3-state Potts model on the lattice of corner-sharing octahedra, with J₁, J₂′ and J₃

The infinite lattice of corner-sharing octahedra consists of the integer points (x, y, z) with exactly one odd coordinate, with metric R² = x² + y² + z². Each site has one of 3 colours s, and H = Σ J δ(sᵢ, sⱼ), counting each pair once, with couplings labelled by symmetry class.

class | R² | example | pairs per site
1 | 2 | (1,0,0) to (0,1,0) | 4
2′ | 4 | (−1,0,0) to (1,0,0), ends share 4 class-1 neighbours | 1
3 | 6 | (2,1,0) to (0,0,1) | 8

Bound the ground-state energy per site, E₀, for (J₁, J₂′, J₃) = (−5, 3, 1) and (−8, 3, 3).

With spatial averages P = ⟨δ(sᵢ, sⱼ)⟩, the energy per site is E = 4J₁P₁ + J₂′P₂′ + 8J₃P₃. An inequality that holds in every state of a small cluster can be averaged over all the cluster's symmetry images. That makes it a linear constraint on these moments in any configuration, periodic or not. Below, a, b, c, … are the values on a cluster's sites, in order, and brackets give the classes of their pairs. Each step adds a constraint that the last optimum violates, and minimizes E again. The steps were picked from a wider search, with the final certificate known.

For (−5, 3, 1), E = −20P₁ + 3P₂′ + 8P₃. Term by term, E ≥ −20 at the moments (P₁, P₂′, P₃) = (1, 0, 0).
On the triangle a (1,0,0), b (2,1,0), c (0,0,1) [ab, ac in class 1; bc in 3], weights −1, 1, 1 give ⟨Σ N²⟩ = 3 − 4P₁ + 2P₃ ≥ 1, or L₁ = 1 − 2P₁ + P₃ ≥ 0. Here N is the total weight of the sites of one colour, and 3 integers with a given sum have the least Σ N² when as equal as possible. It was −1 at the last optimum; now linear programming gives E ≥ −12 at (1, 0, 1).
On the right triangle a (−1,0,0), b (1,0,0), c (0,1,0) [ac, bc in 1; ab in 2′], weights 1, 1, −1 give ⟨Σ N²⟩ = 3 − 4P₁ + 2P₂′ ≥ 1, or L₂ = 1 − 2P₁ + P₂′ ≥ 0. It was −1; now E ≥ −10 at (1/2, 0, 0).
On the tetrahedron a (0,−1,0), b (1,0,0), c (0,1,0), d (2,0,1) [ab, bc, bd in 1; ac in 2′; ad, cd in 3], weights 1, −1, 1, 1 give ⟨Σ N²⟩ = 4 − 6P₁ + 2P₂′ + 4P₃ ≥ 1+1, or L₃ = 1 − 3P₁ + P₂′ + 2P₃ ≥ 0. It was −1/2; now E ≥ −29/3 at (2/3, 1/3, 1/3).
On a (2,0,−1), b (0,−1,0), c (1,0,0), d (0,1,0), e (2,0,1) [ac, bc, cd, ce in 1; ae, bd in 2′; ab, ad, be, de in 3], weights 1, 1, −2, 1, 1 give ⟨Σ N²⟩ = 8 − 16P₁ + 4P₂′ + 8P₃ ≥ 1+1, or L₄ = 3 − 8P₁ + 2P₂′ + 4P₃ ≥ 0. It was −1/3; now E ≥ −19/2 at (3/4, 1/2, 1/2).
The certificate is E + 19/2 = 6L₁ + 2L₂ + (1/2)L₄, in which no term is negative. From above, a search of periodic cells suggests colour 1 where x + y − z ≡ 1, 3 mod 8; otherwise colour 2 (12-site cell). Per cell 36 of 48, 6 of 12 and 48 of 96 pairs are alike, which matches the optimum, so E₀ = −19/2.
Relative to the ordering energy (a uniformly random configuration’s energy minus this one’s), −3 + 19/2 = 13/2, the gap went 162%, 38%, 7.7%, 2.6%, 0, and dropping one constraint reopens it to 23% (L₁), 15% (L₂) or 2.6% (L₄). For general couplings the multipliers are −4J₁ − 2J₂′ − 8J₃ on L₁, −2J₁ − 8J₃ on L₂ and (2J₁ + J₂′ + 8J₃)/2 on L₄. Varying J₂′ alone, the proof holds for 2 ≤ J₂′ ≤ 6. Below 2 the structure is beaten by colour 1 everywhere, with moments (1, 1, 1).

For (−8, 3, 3), E = −32P₁ + 3P₂′ + 24P₃. With L₁ to L₄, E ≥ −29/2 at (1/2, 1/2, 0).
On a (0,0,−1), b (2,0,−1), c (0,−1,0), d (2,−1,0), e (1,0,0), f (0,1,0), g (2,1,0), k (1,2,0), l (0,0,1), m (2,0,1), o (1,0,2), with [ab] for δ(a, b), add these lines, whose means follow the arrows:
  −([af] + [bg] + [cl] + [dm]) − 2([fk] + [fl] + [gk] + [gm] + [lo] + [mo]) − 3([ef] + [eg] + [el] + [em]) − 4([ae] + [be] + [ce] + [de]) → −44P₁
  [al] + [bm] + [cf] + [dg] → 4P₂′
  2([ad] + [ag] + [ak] + [bc] + [bf] + [bk] + [cm] + [co] + [dl] + [do] + [fm] + [fo] + [gl] + [go] + [kl] + [km]) → 32P₃
  [ab] + [cd] + [fg] + [lm] − 2([ek] + [eo]) → 0, in a further class 2, with R² = 4
Over 3¹¹ states the least sum is −18, so L₅ = 9 − 22P₁ + 2P₂′ + 16P₃ ≥ 0. It was −1; now E ≥ −209/16 at (7/16, 5/16, 0).
On the tetrahedron a (2,0,−1), b (0,−1,0), c (0,1,0), d (2,0,1) [ad, bc in 2′; ab, ac, bd, cd in 3], unit weights give ⟨Σ N²⟩ = 4 + 4P₂′ + 8P₃ ≥ 4+1+1, or L₆ = −1 + 2P₂′ + 4P₃ ≥ 0. It was −3/8; now E ≥ −287/22 at (5/11, 1/2, 0).
On a (1,0,0), b (0,1,0), c (2,1,0), d (1,2,0), e (0,0,1), f (2,0,1), g (0,2,1), k (2,2,1), l (1,0,2), m (0,1,2), o (2,1,2), p (1,2,2), add:
  −([ab] + [ac] + [ae] + [af] + [bd] + [be] + [bg] + [cd] + [cf] + [ck] + [dg] + [dk] + [el] + [em] + [fl] + [fo] + [gm] + [gp] + [ko] + [kp] + [lm] + [lo] + [mp] + [op]) → −24P₁
  [ag] + [ak] + [am] + [ao] + [bf] + [bk] + [bl] + [bp] + [ce] + [cg] + [cl] + [cp] + [de] + [df] + [dm] + [do] + [eo] + [ep] + [fm] + [fp] + [gl] + [go] + [kl] + [km] → 24P₃
Over 3¹² states the least sum is −10, so L₇ = 5 − 12P₁ + 12P₃ ≥ 0. It was −5/11; now E ≥ −13 at (1/2, 1/3, 1/12).
On a cluster of 11 sites, optimized weights (not listed), checked on all 3¹¹ states, give L₈ = 33 − 86P₁ + 12P₂′ + 63P₃ ≥ 0. It was −3/4; now E ≥ −673/52 at (29/52, 79/156, 11/78).
The certificate is E + 673/52 = (27/26)L₅ + (11/52)L₇ + (1/13)L₈. Take colour 1 at (1,0,0), (0,1,0), (0,3,0), (0,0,1), (2,0,1), (1,0,2); colour 2 at (2,1,0), (1,2,0), (0,0,3), (1,0,4), (0,1,4), (0,0,5); otherwise colour 3, with periods (2,0,2), (0,4,0), (−2,2,4) (18-site cell). Per cell 42 of 72, 12 of 18 and 24 of 144 pairs are alike, and the moments are (7/12, 2/3, 1/6), so −673/52 ≤ E₀ ≤ −38/3. The gap, (27/26)·(1/6) + (1/13)·(4/3) = 43/156, comes from L₅ = 1/6 and L₈ = 4/3. The search did not close it.
Relative to the ordering energy, −5/3 + 38/3 = 11, the gap went 17%, 3.6%, 3.4%, 3.0%, 2.5%, and dropping one constraint widens it to 3.0% (L₅), 3.4% (L₇) or 3.0% (L₈). The simpler choice of colour 1 at (0,0,−1), (1,0,0), (0,1,0), (0,0,1); colour 2 at (1,2,0), (0,3,0), (0,2,1), (0,0,3); otherwise colour 3, with periods (2,0,0), (0,4,0), (0,2,4) (12-site cell) has moments (1/2, 2/3, 1/12), so the certificate's nonzero terms are L₅ = 2/3 and L₈ = 13/4, and it lies (27/26)·(2/3) + (1/13)·(13/4) = 49/52 above the lower bound.

The searches whose results were kept took 0.8 s.